The low levels of Be₂He₂H₂¹³⁺ as a piece of the body-centred cubic lattice

Nuclei 1–6, of charges 2, 1, 4, 4, 1, 2, are fixed at (0,0,0), (1,1,1), (2,2,0), (3,1,1), (4,2,0) and (5,3,1), in units of 1/√3. An electron in ℝ³, at distances r₁, …, r₆ from them, has H = −½Δ − 2/r₁ − 1/r₂ − 4/r₃ − 4/r₄ − 1/r₅ − 2/r₆ in atomic units. Which levels lie below −8.82, and in what order?

Bounds are rounded outwards (lower ones down, upper ones up). Gaps come from the printed bounds.

The point group Ci makes the sites within {1,6}, {2,5} and {3,4} equivalent. Its 2 symmetry sectors are named here by a function that belongs to each, about the centroid, (s) being the invariant one. The second level of (s) is called 2(s). One s orbital on each of the 6 sites spans 3×(s) and 3×(x), and the 18 p orbitals span 9×(s) and 9×(x).

The table gives the distances Rᵢⱼ and, from their unrounded values, the potential of the other charges Zⱼ and ⟨H⟩ (rounded up) in each nucleus's own 1s orbital.
site | to 1 | to 2 | to 3 | to 4 | to 5 | to 6 | Σ Zⱼ/Rᵢⱼ | 1s energy
1 | 0 | 1 | 1.63 | 1.91 | 2.58 | 3.42 | 6.51 | −8.43
2 | 1 | 0 | 1 | 1.15 | 1.91 | 2.58 | 10.8 | −8.84
3 | 1.63 | 1 | 0 | 1 | 1.15 | 1.91 | 8.14 | −16.1

By Birman–Schwinger, the levels below −(4.2)²/2 are as many as the eigenvalues above 4.2 of Σ ZᵢPᵢₙ/n, where Zᵢ is site i's charge and Pᵢₙ projects on its shell n of Sturmians (hydrogen orbitals with exponent 4.2) in the inner product of −½Δ + 8.82. Past shell N, replacing 1/n by 0 can only lower that count, and by 1/(N+1) only raise it. The larger count is finite once 14/(N+1) < 4.2, from N = 3 on. Interval arithmetic gives these numbers of levels in each sector, and of states in all:
N | (s) | (x) | states | time
2 | ≥1 | ≥0 | ≥1 | 10 ms
3 | 1–7 | 1–6 | 2–13 | 30 ms
4 | 1–4 | 2–5 | 3–9 | 40 ms
6 | 1–3 | 3 | 4–6 | 0.1 s
8 | 2 | 3 | 5 | 0.8 s
So exactly 5 states, not counting spin, lie below −8.82.

Moving the exponent from 4.2 until a count changes encloses each level E.
level | N=4 (0.3 s) | N=6 (0.5 s) | N=9 (4.8 s) | functions | last gap/(−E)
1(s) | [−19.3, −14.1] | [−17.7, −15.8] | [−17.20, −16.65] | 855 | 3%
2(s) | [−11.3, −7.5] | [−10.1, −8.5] | [−9.69, −9.35] | 855 | 4%
1(x) | [−18.4, −11.6] | [−16.3, −13.4] | [−15.57, −14.71] | 855 | 6%
2(x) | [−11.3, −8.9] | [−10.71, −9.92] | [−10.613, −10.542] | 855 | 0.7%
3(x) | [−10.3, −7.8] | [−9.70, −9.13] | [−9.615, −9.549] | 855 | 0.7%
Of 6 pairs of levels in different sectors, these columns order 3, 3 and 5. N = 9 proves 1(s) < 1(x) < 2(x) < (2(s), 3(x), overlapping).

The counts are also what Lehmann's method needs. If (H−λ)(H+8.82) is negative on the span of m independent trial functions of a sector, the top m of its counted levels lie above λ. With Ritz's upper bounds, even-tempered s, p, d and f Gaussians of that symmetry give
1(s) in [−16.97792, −16.97767] and 2(s) in [−9.5560, −9.5544] (456 functions, 34 s);
1(x) in [−15.23554, −15.23535], 2(x) in [−10.59684, −10.59602] and 3(x) in [−9.6063, −9.6006] (456 functions, 30 s).
Taking the better of each pair of bounds, 1(s) < 1(x) < 2(x) < 3(x) < 2(s).

The first excitation, to 1(x), costs between 1.74 and 1.75.

With all lengths times 0.5, N = 9 gives 1(s) in [−26.27, −26.11], 1(x) in [−18.56, −18.28], 2(x) in [−16.108, −16.046], 3(x) in [−13.895, −13.869] and 2(s) in [−13.54, −13.38]. So these levels have the same order at both sizes.